From DQ towards DQG, one inequality at a time: nitrogen dioxide (NO₂) with N–O1 at 1.4 Å, (5e, 5o)

The model geometry is C2v, with these bond lengths in Å: each N–O 1.18. Angle: O1–N–O2 135°. From there N–O1 is set to 1.4 Å, the pieces moving rigidly. H is the Coulomb Hamiltonian of 5 electrons in the 5 natural orbitals of a ²A′ CASSCF/cc-pVDZ solution, with 9 inner orbitals (7 a′, 2 a″) kept full. This finite model is defined by its integrals in double precision, and its lower bounds say nothing about the continuum.

Orbitals (Cs labels; main atomic weights):
1 (a′): σ(N–O1); N 2s 41%, N 2p 32%
2 (a′): σ(N–O1); O1 2p 57%, N 2p 37%
3 (a′): in-plane π*(N–O1); O1 2p 76%, N 2p 12%
4 (a′): σ*(N–O1); N 2p 38%, O1 2p 37%
5 (a″): π*(N–O); N 2p 52%, O2 2p 27%, non-valence 15%

The determinant Φ with occupations |22100⟩ and unpaired spins up lies at −203.9962 hartree. E is H's lowest doublet eigenvalue, in millihartree (mEh) from there, and −E will be called the correlation energy. Starting from the DQ lower bound, how much does each short violated inequality of type G buy?

Energy bounds are rounded outwards (lower ones down, upper ones up). The gaps and percentages that follow come from the printed numbers.

⟨H⟩ is linear in the one- and two-electron density matrices (the moments), so its minimum under conditions that every state obeys is a lower bound, here certified in interval arithmetic. The minimizing moments are called the optimum. With annihilators a, occupations n = a†a and their total N, ⟨B†B⟩ ≥ 0 for any linear combination B of monomials aa (D), a†a† (Q) or a†a (G). With S_z = S = 1/2, the sum rules are ⟨X(N↑ − 3)⟩ = ⟨X(N↓ − 2)⟩ = ⟨XS₊⟩ = 0 for X = 1 or a†a.

Full CI (40 ²A′ functions) gives a state Ψ with the leading weights |22100⟩ 0.958, |20120⟩ 0.015, |11210⟩ 0.0080, |20210⟩ 0.0060, |02102⟩ 0.0043, |12110⟩ 0.0016 and occupations 1.975, 1.945, 1.011, 0.053, 0.015. Ψ proves E ≤ −58.97 and is numerically exact, so a lower bound's gap to that is its own slack. DQ gives E ≥ −207.8, a gap of 252% of the correlation energy, and DQG gives E ≥ −61.48 (4.3%, in 0.2 s). Each step below finds a few monomials that expose a violation in the last optimum, imposes the condition on all their combinations (a small block of its matrix), and minimizes again. Progress is given as a share of the way from DQ to DQG. Moments are uncertified, and those of the DQ optimum include the occupations 1.761, 1.682, 0.842, 0.301, 0.414.

Step 1. The optimum violates G on orbitals 1, 2 [σ(N–O1)], 3 [in-plane π*(N–O1)] and 4 [σ*(N–O1)]. Take B₁ = a†₄↑a₂↑, B₂ = a†₃↓a₁↓ and B₃ = a†₂↓a₄↓.
rounded mean of | Ψ | DQ
B₁†B₁ = n₂↑(1−n₄↑) = n₂↑ − n₂↑n₄↑ | 0.969 | 0.826
B₂†B₂ = n₁↓(1−n₃↓) = n₁↓ − n₁↓n₃↓ | 0.976 | 0.789
B₃†B₃ = (1−n₂↓)n₄↓ = n₄↓ − n₂↓n₄↓ | 0.021 | 0.123
B₁†B₂ = a†₂↑a₄↑a†₃↓a₁↓ = −a†₂↑a†₃↓a₄↑a₁↓ | −0.008 | −0.001
B₁†B₃ = a†₂↑a₄↑a†₂↓a₄↓ = a†₂↑a†₂↓a₄↓a₄↑ | −0.120 | −0.275
B₂†B₃ = a†₁↓a₃↓a†₂↓a₄↓ = a†₁↓a†₂↓a₄↓a₃↓ | 0.062 | 0.299
For B = B₁ − B₂ + 3B₃, the last column gives ⟨B†B⟩ = 0.826 + 0.789 + 9×0.123 + 2×0.001 − 6×0.275 − 6×0.299 = −0.720, against 1.058 in Ψ. Then E ≥ −201.4, up by 6.4, and 4.4% of the way.

Step 2. The optimum violates G on orbitals 1, 2 [σ(N–O1)]. Take B₁ = a†₂↑a₂↓ and B₂ = a†₂↑a₁↓.
rounded mean of | Ψ | after step 1
B₁†B₁ = (1−n₂↑)n₂↓ = n₂↓ − n₂↑n₂↓ | 0.005 | 0.012
B₂†B₂ = n₁↓(1−n₂↑) = n₁↓ − n₁↓n₂↑ | 0.021 | −0.006
B₁†B₂ = (1 − n₂↑)a†₂↓a₁↓ | 0.002 | 0.045
The last column's −0.006 for B₂ is already impossible, and the cross term makes it worse. For B = B₁ − B₂, ⟨B†B⟩ = 0.012 − 0.006 − 2×0.045 = −0.084, against 0.022 in Ψ. Then E ≥ −199.9, up by 1.5, and 5.4% of the way.

Step 3. The optimum violates G on orbitals 2 [σ(N–O1)], 4 [σ*(N–O1)] and 5 [π*(N–O)]. Take B₁ = a†₅↑a₂↓ and B₂ = a†₅↑a₄↓.
rounded mean of | Ψ | after step 2
B₁†B₁ = n₂↓(1−n₅↑) = n₂↓ − n₂↓n₅↑ | 0.965 | 0.548
B₂†B₂ = n₄↓(1−n₅↑) = n₄↓ − n₄↓n₅↑ | 0.023 | 0.025
B₁†B₂ = (1 − n₅↑)a†₂↓a₄↓ | 0.002 | −0.177
In the last column the cross term's size exceeds the Cauchy–Schwarz limit √(0.548×0.025) = 0.117. For B = B₁ + 3B₂, ⟨B†B⟩ = 0.548 + 9×0.025 − 6×0.177 = −0.289, against 1.184 in Ψ. Then E ≥ −199.5, up by 0.4, and 5.7% of the way.

Step 4. The optimum violates G on orbitals 1, 2 [σ(N–O1)], 4 [σ*(N–O1)] and 5 [π*(N–O)]. Take B₁ = a†₄↑a₅↑, B₂ = a†₂↑a₅↑ and B₃ = a†₁↓a₅↓.
rounded mean of | Ψ | after step 3
B₁†B₁ = (1−n₄↑)n₅↑ = n₅↑ − n₄↑n₅↑ | 0.007 | 0.270
B₂†B₂ = (1−n₂↑)n₅↑ = n₅↑ − n₂↑n₅↑ | 0.001 | 0.113
B₃†B₃ = (1−n₁↓)n₅↓ = n₅↓ − n₁↓n₅↓ | 0.007 | 0.029
B₁†B₂ = −n₅↑a†₂↑a₄↑ | 0.000 | −0.130
B₁†B₃ = a†₅↑a₄↑a†₁↓a₅↓ = −a†₁↓a†₅↑a₅↓a₄↑ | 0.000 | 0.083
B₂†B₃ = a†₅↑a₂↑a†₁↓a₅↓ = −a†₁↓a†₅↑a₅↓a₂↑ | 0.000 | 0.016
For B = B₁ + B₂ − 2B₃, the last column gives ⟨B†B⟩ = 0.270 + 0.113 + 4×0.029 − 2×0.130 − 4×0.083 − 4×0.016 = −0.157, against 0.036 in Ψ. Then E ≥ −198.9, up by 0.6, and 6.1% of the way.

Step 5. The optimum violates G on orbitals 2 [σ(N–O1)], 3 [in-plane π*(N–O1)] and 4 [σ*(N–O1)]. Take B₁ = a†₃↑a₂↓, B₂ = a†₃↑a₃↓ and B₃ = a†₃↑a₄↓.
rounded mean of | Ψ | after step 4
B₁†B₁ = n₂↓(1−n₃↑) = n₂↓ − n₂↓n₃↑ | 0.003 | 0.269
B₂†B₂ = (1−n₃↑)n₃↓ = n₃↓ − n₃↑n₃↓ | 0.001 | 0.155
B₃†B₃ = (1−n₃↑)n₄↓ = n₄↓ − n₃↑n₄↓ | 0.001 | 0.046
B₁†B₂ = (1 − n₃↑)a†₂↓a₃↓ | 0.000 | 0.086
B₁†B₃ = (1 − n₃↑)a†₂↓a₄↓ | 0.000 | 0.111
B₂†B₃ = (1 − n₃↑)a†₃↓a₄↓ | 0.000 | −0.035
For B = B₁ − B₂ − 2B₃, the last column gives ⟨B†B⟩ = 0.269 + 0.155 + 4×0.046 − 2×0.086 − 4×0.111 − 4×0.035 = −0.148, against 0.008 in Ψ. Then E ≥ −198.4, up by 0.5, and 6.4% of the way.

Step 6. The optimum violates G on orbitals 1 [σ(N–O1)], 3 [in-plane π*(N–O1)] and 5 [π*(N–O)]. Take B₁ = a†₃↑a₅↑, B₂ = a†₃↓a₅↓ and B₃ = a†₁↓a₅↓.
rounded mean of | Ψ | after step 5
B₁†B₁ = (1−n₃↑)n₅↑ = n₅↑ − n₃↑n₅↑ | 0.002 | 0.333
B₂†B₂ = (1−n₃↓)n₅↓ = n₅↓ − n₃↓n₅↓ | 0.008 | 0.037
B₃†B₃ = (1−n₁↓)n₅↓ = n₅↓ − n₁↓n₅↓ | 0.007 | 0.031
B₁†B₂ = a†₅↑a₃↑a†₃↓a₅↓ = −a†₃↓a†₅↑a₅↓a₃↑ | 0.000 | 0.082
B₁†B₃ = a†₅↑a₃↑a†₁↓a₅↓ = −a†₁↓a†₅↑a₅↓a₃↑ | 0.000 | −0.081
B₂†B₃ = −n₅↓a†₁↓a₃↓ | 0.000 | 0.023
For B = B₁ − 2B₂ + 2B₃, the last column gives ⟨B†B⟩ = 0.333 + 4×0.037 + 4×0.031 − 4×0.082 − 4×0.081 − 8×0.023 = −0.231, against 0.062 in Ψ. Then E ≥ −198.0, up by 0.4, and 6.7% of the way.

Step 7. The optimum violates G on orbitals 1, 2 [σ(N–O1)], 3 [in-plane π*(N–O1)], 4 [σ*(N–O1)] and 5 [π*(N–O)]. Take B₁ = a†₃↑a₂↓, B₂ = a†₅↑a₅↓ and B₃ = a†₁↑a₄↓.
rounded mean of | Ψ | after step 6
B₁†B₁ = n₂↓(1−n₃↑) = n₂↓ − n₂↓n₃↑ | 0.003 | 0.270
B₂†B₂ = (1−n₅↑)n₅↓ = n₅↓ − n₅↑n₅↓ | 0.000 | 0.042
B₃†B₃ = (1−n₁↑)n₄↓ = n₄↓ − n₁↑n₄↓ | 0.002 | 0.038
B₁†B₂ = a†₂↓a₃↑a†₅↑a₅↓ = a†₂↓a†₅↑a₅↓a₃↑ | 0.000 | −0.058
B₁†B₃ = a†₂↓a₃↑a†₁↑a₄↓ = −a†₁↑a†₂↓a₄↓a₃↑ | 0.000 | −0.078
B₂†B₃ = a†₅↓a₅↑a†₁↑a₄↓ = a†₁↑a†₅↓a₅↑a₄↓ | 0.000 | −0.029
For B = B₁ + 2B₂ + 2B₃, the last column gives ⟨B†B⟩ = 0.270 + 4×0.042 + 4×0.038 − 4×0.058 − 4×0.078 − 8×0.029 = −0.186, against 0.011 in Ψ. Then E ≥ −197.3, up by 0.7, and 7.2% of the way.

Step 8. The optimum violates G on orbitals 1 [σ(N–O1)] and 5 [π*(N–O)]. Take B₁ = a†₅↑a₅↓ and B₂ = a†₁↑a₁↓.
rounded mean of | Ψ | after step 7
B₁†B₁ = (1−n₅↑)n₅↓ = n₅↓ − n₅↑n₅↓ | 0.000 | 0.043
B₂†B₂ = (1−n₁↑)n₁↓ = n₁↓ − n₁↑n₁↓ | 0.002 | 0.017
B₁†B₂ = a†₅↓a₅↑a†₁↑a₁↓ = a†₁↑a†₅↓a₅↑a₁↓ | 0.000 | 0.038
In the last column the cross term's size exceeds the Cauchy–Schwarz limit √(0.043×0.017) = 0.027. For B = B₁ − B₂, ⟨B†B⟩ = 0.043 + 0.017 − 2×0.038 = −0.016, against 0.002 in Ψ. Then E ≥ −197.1, up by 0.2, and 7.3% of the way.

Step 9. The optimum violates G on orbitals 1, 2 [σ(N–O1)]. For B = a†₁↑a₂↓, B†B = (1−n₁↑)n₂↓ = n₂↓ − n₁↑n₂↓ has the mean 0.006 in Ψ, but −0.009 in that optimum. Then E ≥ −197.0, up by 0.1, and 7.4% of the way.

Step 10. The optimum violates G on orbitals 1, 2 [σ(N–O1)], 3 [in-plane π*(N–O1)] and 4 [σ*(N–O1)]. Take B₁ = a†₃↑a₂↓, B₂ = a†₃↑a₄↓ and B₃ = a†₁↑a₃↓.
rounded mean of | Ψ | after step 9
B₁†B₁ = n₂↓(1−n₃↑) = n₂↓ − n₂↓n₃↑ | 0.003 | 0.270
B₂†B₂ = (1−n₃↑)n₄↓ = n₄↓ − n₃↑n₄↓ | 0.001 | 0.060
B₃†B₃ = (1−n₁↑)n₃↓ = n₃↓ − n₁↑n₃↓ | 0.000 | 0.041
B₁†B₂ = (1 − n₃↑)a†₂↓a₄↓ | 0.000 | 0.101
B₁†B₃ = a†₂↓a₃↑a†₁↑a₃↓ = −a†₁↑a†₂↓a₃↓a₃↑ | 0.000 | −0.063
B₂†B₃ = a†₄↓a₃↑a†₁↑a₃↓ = −a†₁↑a†₄↓a₃↓a₃↑ | 0.000 | 0.024
For B = B₁ − 2B₂ + 2B₃, the last column gives ⟨B†B⟩ = 0.270 + 4×0.060 + 4×0.041 − 4×0.101 − 4×0.063 − 8×0.024 = −0.174, against 0.007 in Ψ. Then E ≥ −196.5, up by 0.5, and 7.7% of the way.

Some later steps, taken in the same way:
step | type | the block's lowest eigenvalue | E ≥ | of the way | gap over −E
15 | G | −0.0057 | −194.2 | 9.3% | 229%
20 | G | −0.0058 | −193.4 | 9.8% | 228%
30 | G | −0.0028 | −192.3 | 11% | 226%
40 | G | −0.0010 | −192.2 | 11% | 226%

At step 10, withdrawing the block of step 1, 2, 3, 4, 5, 6, 7, 8, 9 or 10 would cost 7.9, 1.2, 0.1, 0.4, 0.2, 0.4, 0.8, 0.6, 0.2 or 0.5 mEh. After step 40, the whole matrix still has an eigenvalue of −0.51 in G.